A one-dimensional cluster A₂B₂ with contact forces

The real line holds two bosons A of mass 1 and two bosons B of mass 2. H = Σpᵢ²/2mᵢ + Σgᵢⱼδ(xᵢ − xⱼ) over six pairs (ħ = 1), where g(AA) = −1, g(AB) = −4 and g(BB) = 2. Is A₂B₂ stable, and where is the bottom E of its spectrum?

Decimal bounds, including those on the margin of stability, are rounded outwards (lower ones down, upper ones up). Percentages come from the printed bounds.

A pair of reduced mass μ has the cusp exp(−κ|x|), with κ = −μg: κ(AA) = 1 × 1/2 = 1/2, κ(AB) = 4 × 2/3 = 8/3 and κ(BB) = −2 × 1 = −2. So A₂ is bound at −½ × 1/2 × 1 = −1/4 and AB is bound at −½ × 8/3 × 4 = −16/3.

Hall–Post: the internal kinetic energy is the sum of the pairs' relative ones with weights (mᵢ + mⱼ)/6, and each weight divides that pair's energy. Dropping the BB repulsion leaves E ≥ −(1/4)/(1/3) − 4 × (16/3)/(1/2) = −521/12 ≥ −43.4167.

Barta: E is at least the least Hψ/ψ of any positive ψ. The product ψ of the six cusps cancels every δ, and decays in each gap at the rate a = Σκ of the pairs spanning it. With vᵢ = −∂ᵢ ln ψ/mᵢ, the four orderings up to reflection have
ordering | a | v | Hψ/ψ = −Σ½mv² | probability
AABB | 35/6, 32/3, 10/3 | −35/6, −29/6, 11/3, 5/3 | −1225/72 − 841/72 − 121/9 − 25/9 = −539/12 | 161/1129
ABAB | 35/6, 23/6, 10/3 | −35/6, 1, 1/2, 5/3 | −1225/72 − 1 − 1/8 − 25/9 = −251/12 | 448/1129
ABBA | 35/6, 23/6, 35/6 | −35/6, 1, −1, 35/6 | −1225/72 − 1 − 1 − 1225/72 = −1297/36 | 128/1129
BAAB | 10/3, 23/6, 10/3 | −5/3, −1/2, 1/2, 5/3 | −25/9 − 1/8 − 1/8 − 25/9 = −209/36 | 392/1129
The least value, in AABB, proves E ≥ −539/12 ≥ −44.9167. The probabilities go as 1/Πa, halved for ABBA and BAAB with no separate mirror image, and averaging gives E ≤ −281875/13548 ≤ −20.8056.

The v need not be a gradient. Squaring ∂ᵢ + mᵢvᵢ proves E ≥ −max Σ½mv² whenever the separation speeds of two neighbours, before and after their exchange, add up to at least −2g: 2 for AA, 8 for AB and −4 for BB. The optimum rounds to this, with v reversed and negated in mirror images.
ordering | v | Σ½mv²
AABB | −4.45, −3.45, 2.98, 0.98 | 25.6933
ABAB | −5.6, −0.67, 0.9, 3.03 | 25.7148
ABBA | −4.87, 1, −1, 4.87 | 25.7169
BAAB | −3.57, −0.5, 0.5, 3.57 | 25.7398
In ABAB, for instance, AB has 4.93 + 3.07 = 8 with BAAB, BA has 1.57 + 6.43 = 8 with AABB and AB has 2.13 + 5.87 = 8 with ABBA. Hence E ≥ −25.7398.

For an upper bound, let the rate in a gap depend freely on the two groups that it separates: a = 5.4 for A–AB₂, 5 for B–A₂B, 9.6 for A₂–B₂ and 5.4 for AB–AB.
ordering | probability, rounded to sum to 1 | v | Σ½mv² | contacts Σga
AABB | 0.2192 | −5.4, −4.2, 2.3, 2.5 | 34.94 | −5.4 − 38.4 + 10 = −33.8
ABAB | 0.3898 | −5.4, 0, 0.4, 2.5 | 20.91 | −21.6 − 21.6 − 20 = −63.2
ABBA | 0.1805 | −5.4, 0, 0, 5.4 | 29.16 | −21.6 + 10.8 − 21.6 = −32.4
BAAB | 0.2105 | −2.5, −0.4, 0.4, 2.5 | 12.66 | −20 − 5.4 − 20 = −45.4
The unrounded entries give E ≤ −23.7104, and sums of 3, 8 and 24 such functions, with identical particles told apart and then symmetrized, give −24.1041, −24.3035 and −24.3432 (1.5 s).

Against E ≤ −24.3432, relative gaps are 78% for Hall–Post, 85% for Barta and 5.6% for the unrounded v, whose bound is −25.7121 (50 ms). Dropping the BB repulsion lowers that to −29.451. Uncertified, the optimum's multipliers (and the trial state) give probability 0.346 (0.394) to ABAB, 0.304 (0.248) to AABB and 0.215 (0.180) to ABBA, the trial state's three likeliest orderings, while ⟨δ⟩ is 2.39 (2.36) for AA, 3.22 (3.13) for AB and 1.21 (1.86) for BB.

The same bound on the fragments gives thresholds of at least −12.5429 for B + A₂B, at least −10.7573 for A + AB₂, −32/3 for AB + AB and −1/4 for A₂ + B₂. So A₂B₂ is stable, by at least 11.8003, or about 48% of |E|.